Weighted cluster bounds for the Hubbard model of poly(azomethine 2,5-pyrrolylene)

An infinite chain of C5H4N2 units is modelled by one π orbital on each of the sites A, C, D, E, F (carbon); B (imine nitrogen); G (NH). Each cell's bonds, with the far end's cell offset in brackets, are of eight types:
  α: A–B, with t = 2.6
  β: C–D, with t = 2.6
  γ: E–F, with t = 2.6
  δ: B–C, with t = 2.2
  ζ: D–E, with t = 2.2
  θ: F–A(1), with t = 2.2
  ι: C–G, with t = 2.1
  ν: F–G, with t = 2.1
Coordination numbers are 2 for A, B, D, E and G, and 3 for C and F.

  H = −Σ_bonds t T_ij + Σ_sites [(U/2) q_i² + ε q_i],

with T_ij = Σ_σ (c†_iσ c_jσ + h.c.) and q_i = n_i − Z_i. Here U = 8; ε = 0, Z = 1 on A, C, D, E and F; ε = −1.2, Z = 1 on B; ε = −1, Z = 2 on G. Energies are in eV. There are n = 8/7 electrons per site, or 8 per cell, and e is the ground-state energy per site. How well do clusters of 2 to 7 sites, and stars, bound e from below?

Bounds are rounded outwards (lower ones down, upper ones up), and levels are rounded down unless marked “about”. Unless stated otherwise, gaps and percentages come from the printed numbers.

Single bonds. Sharing each site's terms equally among its bonds writes H − μ Σ q_i, with μ = 3, as a sum of two-site operators h.
  α, 1 per cell (1 = A, 2 = B): h = −2.6 T_12 + 2(q_1² + q_2²) − 1.5 q_1 − 2.1 q_2. Its lowest level, with two electrons, is −3.5867.
  β, 1 per cell (1 = C, 2 = D): h = −2.6 T_12 + (4/3) q_1² + 2 q_2² − q_1 − 1.5 q_2. Its lowest level, with two electrons, is −3.8061.
  γ, 1 per cell (1 = E, 2 = F): h = −2.6 T_12 + 2 q_1² + (4/3) q_2² − 1.5 q_1 − q_2. Its lowest level, with two electrons, is −3.8061.
  δ, 1 per cell (1 = B, 2 = C): h = −2.2 T_12 + 2 q_1² + (4/3) q_2² − 2.1 q_1 − q_2. Its lowest level, with two electrons, is −3.1000.
  ζ, 1 per cell (1 = D, 2 = E): h = −2.2 T_12 + 2(q_1² + q_2²) − 1.5(q_1 + q_2). Its lowest level, with two electrons, is 2 − 0.4√146 ≥ −2.8333.
  θ, 1 per cell (1 = F, 2 = A): h = −2.2 T_12 + (4/3) q_1² + 2 q_2² − q_1 − 1.5 q_2. Its lowest level, with two electrons, is −3.0511.
  ι, 1 per cell (1 = C, 2 = G): h = −2.1 T_12 + (4/3) q_1² + 2 q_2² − q_1 − 2 q_2. Its lowest level, with three electrons, is −0.8507.
  ν, 1 per cell (1 = F, 2 = G): the same h as ι.
A cell has ⟨Σ q_i⟩ = 0, so e ≥ [−3.5867 − 3.8061 − 3.8061 − 3.1 − 2.8333 − 3.0511 − 0.8507 − 0.8507]/7 ≥ −3.1264.

Stars. Give each site its own terms and half of each of its bonds. Its neighbours then enter through a single orbital 2, with hopping ½√(Σt²).
  A: Σt² = 2.6² + 2.2², so h = −√2.9 T_12 + 4 q_1², with lowest level 2 − 0.2√390 ≥ −1.9497 at N = 2.
  B: Σt² = 2.6² + 2.2², so h = −√2.9 T_12 + 4 q_1² − 1.2 q_1, with lowest level −2.0102 at N = 2.
  C: Σt² = 2.6² + 2.2² + 2.1², so h = −√4.0025 T_12 + 4 q_1², with lowest level 2 − 0.1√2001 ≥ −2.4733 at N = 2.
  D: Σt² = 2.6² + 2.2², so h = −√2.9 T_12 + 4 q_1², with lowest level 2 − 0.2√390 ≥ −1.9497 at N = 2.
  E: Σt² = 2.6² + 2.2², so h = −√2.9 T_12 + 4 q_1², with lowest level 2 − 0.2√390 ≥ −1.9497 at N = 2.
  F: Σt² = 2.6² + 2.2² + 2.1², so h = −√4.0025 T_12 + 4 q_1², with lowest level 2 − 0.1√2001 ≥ −2.4733 at N = 2.
  G: Σt² = 2 × 2.1², so h = −√2.205 T_12 + 4 q_1² − q_1, with lowest level −0.7934 at N = 2.
So e ≥ [−1.9497 − 2.0102 − 2.4733 − 1.9497 − 1.9497 − 2.4733 − 0.7934]/7 ≥ −1.9428.

Upper bounds come from trial states. Uncorrelated sites, filled at random so as to minimize just the on-site terms, have energy 0. A Hartree–Fock state (local spins up to 0.33, hardly any net spin) gives e ≤ −1.2953. Matrix-product states of bond dimension 16, 40 and 100 give e ≤ −1.5473, −1.5534 and −1.5536. A gap is the distance from a lower bound to −1.5536, relative to the energy 1.5536 gained over the uncorrelated sites.

Anderson's clusters. Averaging a ground state over the lattice's symmetries keeps its energy and gives equivalent terms equal means. So if a cluster operator h has the same total coefficient, for each type of term, as one cell of H − μ Σ q_i, then 7e = ⟨h⟩, which is at least the lowest level λ of h over all sectors of particle number and Sᶻ. Each bound has its own best μ, and a cluster's means refer to a mixture of the lowest states of h with the right density. Several clusters (I, II, …) may share h, and then their λ add. In equal sharing, each of them counts once for every symmetric copy that it has per cell. The table gives the lower bound on e when each total is shared equally, and when the shares are optimized. Sites are named by position, so B1 is site B of cell 1.
row | sites | shape | bonds | largest sector | equal weights | optimized | gap | seconds
(a) | C0 D0 E0; E0 F0 A1; A0 B0 C0; C0 F0 G0 | path; path; path; path | 1β 1ζ; 1γ 1θ; 1α 1δ; 1ι 1ν | 9 | −2.0989 | −2.0358 | 31% | 0.2
(b) | B0 C0 D0 G0; E0 F0 G0 A1; C0 D0 E0 F0; F0 A1 B1 C1 | star; star; path; path | 1β 1δ 1ι; 1γ 1θ 1ν; 1β 1γ 1ζ; 1α 1δ 1θ | 36 | −2.0263 | −1.8521 | 19% | 0.5
(c) | C0 D0 E0 F0 G0; E0 F0 A1 B1 C1; A0 B0 C0 D0 G0 | 5-ring; path; tree | 1β 1γ 1ζ 1ι 1ν; 1α 1γ 1δ 1θ; 1α 1β 1δ 1ι | 100 | −1.9738 | −1.7608 | 13% | 0.9
(d) | B0 C0 D0 E0 F0 G0; E0 F0 G0 A1 B1 C1 | 5-ring, one dangling site; tree | 1β 1γ 1δ 1ζ 1ι 1ν; 1α 1γ 1δ 1θ 1ν | 400 | −1.8005 | −1.6523 | 6.4% | 0.9
(e) | B0 C0 D0 E0 F0 G0 A1; C0 D0 E0 F0 A1 B1 C1 | 5-ring, two dangling sites; path | 1β 1γ 1δ 1ζ 1θ 1ι 1ν; 1α 1β 1γ 1δ 1ζ 1θ | 1225 | −1.8016 | −1.6390 | 5.5% | 3
(f) | B0 C0 D0 E0 F0 G0 A1; D0 E0 F0 G0 A1 B1 C1 | 5-ring, two dangling sites; tree | 1β 1γ 1δ 1ζ 1θ 1ι 1ν; 1α 1γ 1δ 1ζ 1θ 1ν | 1225 | −1.8712 | −1.6341 | 5.2% | 4
With equal weights (e) and (f) each lose to some smaller cluster. Optimized, (c) with 5 sites beats every equal-weight row.

Number the sites as listed, from 1. Row (a) has bonds β 12, ζ 23 in I, γ 12, θ 23 in II, α 12, δ 23 in III and ι 13, ν 23 in IV. In its certificate, at μ = 1.61, h is the sum over rows of the coefficient times the average of the operators.
operators | equal share | mean at equal shares (uncertified) | optimized coefficient, rounded
q_i² on A, total 4:
  II: q_3² | 1/2 | 0.20 | 1.14
  III: q_1² | 1/2 | 0.24 | 2.86
q_i² on C, total 4:
  I: q_1² | 1/3 | 0.27 | 1.72
  III: q_3² | 1/3 | 0.21 | 1.21
  IV: q_1² | 1/3 | 0.16 | 1.07
q_i² on E, total 4:
  I: q_3² | 1/2 | 0.17 | 1.31
  II: q_1² | 1/2 | 0.28 | 2.69
q_i² on F, total 4:
  II: q_2² | 1/2 | 0.37 | 3.52
  IV: q_2² | 1/2 | 0.15 | 0.48
q_i on A, total −1.61:
  II: q_3 | 1/2 | 0.00 | −0.84
  III: q_1 | 1/2 | −0.05 | −0.77
q_i on C, total −1.61:
  I: q_1 | 1/3 | −0.05 | −0.93
  III: q_3 | 1/3 | −0.07 | −0.83
  IV: q_1 | 1/3 | 0.09 | 0.15
q_i on E, total −1.61:
  I: q_3 | 1/2 | −0.004 | −0.69
  II: q_1 | 1/2 | 0.00 | −0.92
q_i on F, total −1.61:
  II: q_2 | 1/2 | 0.00 | −1.62
  IV: q_2 | 1/2 | 0.09 | 0.01
The terms that leave no choice add −2.6 T_12 − 2.2 T_23 + 4 q_2² − 1.61 q_2 on I; −2.6 T_12 − 2.2 T_23 on II; −2.6 T_12 − 2.2 T_23 + 4 q_2² − 2.81 q_2 on III; −2.1 T_13 − 2.1 T_23 + 4 q_3² − 2.61 q_3 on IV.
With 0, 1, 2, … electrons the lowest levels are about 10.26, 2.49, −2.60, −4.276, −4.276, −1.26, 3.80 on I; 10.73, 3.07, −2.37, −4.234, −4.232, −1.04, 3.97 on II; 12.48, 3.66, −2.16, −4.139, −4.138, −1.13, 3.66 on III; 22.61, 7.39, −0.96, −1.601, −1.602, −0.29, 1.71 on IV. The proved minima give e ≥ [−4.2761 − 4.2340 − 4.1386 − 1.6020]/7 ≥ −2.0359. Keeping more decimals of the minima gives −2.0358. Equal weights let ⟨q_2²⟩ in II exceed ⟨q_2²⟩ in IV by 0.22, and the optimum brings both to about 0.32.

Reweighting (a) gains 0.0631, or 12% of its gap at equal weights. By the unrounded bounds of separate runs, reweighting only q_i² gives 61% of that gain and only q_i gives 36%.

The gap 0.4822 of (a) splits among the terms of H by the difference of their uncertified means:
term | coefficient per site | mean in the bound | in the best trial state | part of the gap
T_ij on α bonds | −13/35 | 1.2947 | 1.4329 | −0.0513
T_ij on β bonds | −13/35 | 1.4081 | 1.3712 | 0.0137
T_ij on γ bonds | −13/35 | 1.3148 | 1.3715 | −0.0211
T_ij on δ bonds | −11/35 | 1.2194 | 0.6584 | 0.1763
T_ij on ζ bonds | −11/35 | 1.1646 | 0.8208 | 0.1081
T_ij on θ bonds | −11/35 | 1.2507 | 0.6592 | 0.1859
T_ij on ι bonds | −0.3 | 0.8155 | 0.5573 | 0.0775
T_ij on ν bonds | −0.3 | 0.8156 | 0.5553 | 0.0781
q_i² on A | 4/7 | 0.2237 | 0.2504 | 0.0153
q_i² on B | 4/7 | 0.3293 | 0.2569 | −0.0414
q_i² on C | 4/7 | 0.2612 | 0.2827 | 0.0123
q_i² on D | 4/7 | 0.3224 | 0.2673 | −0.0315
q_i² on E | 4/7 | 0.2197 | 0.2672 | 0.0271
q_i² on F | 4/7 | 0.3235 | 0.2825 | −0.0234
q_i² on G | 4/7 | 0.2144 | 0.1369 | −0.0443
q_i on B | −6/35 | 0.1360 | 0.0716 | 0.0110
q_i on G | −1/7 | −0.2031 | −0.1325 | −0.0101

Result: −1.6341 ≤ e ≤ −1.5536 eV, a gap of 5.2%. The lower bound comes from row (f), by a separate certificate that is not shown. The best mean-field energy found, −1.2953, is too high by 0.2583 to 0.3388.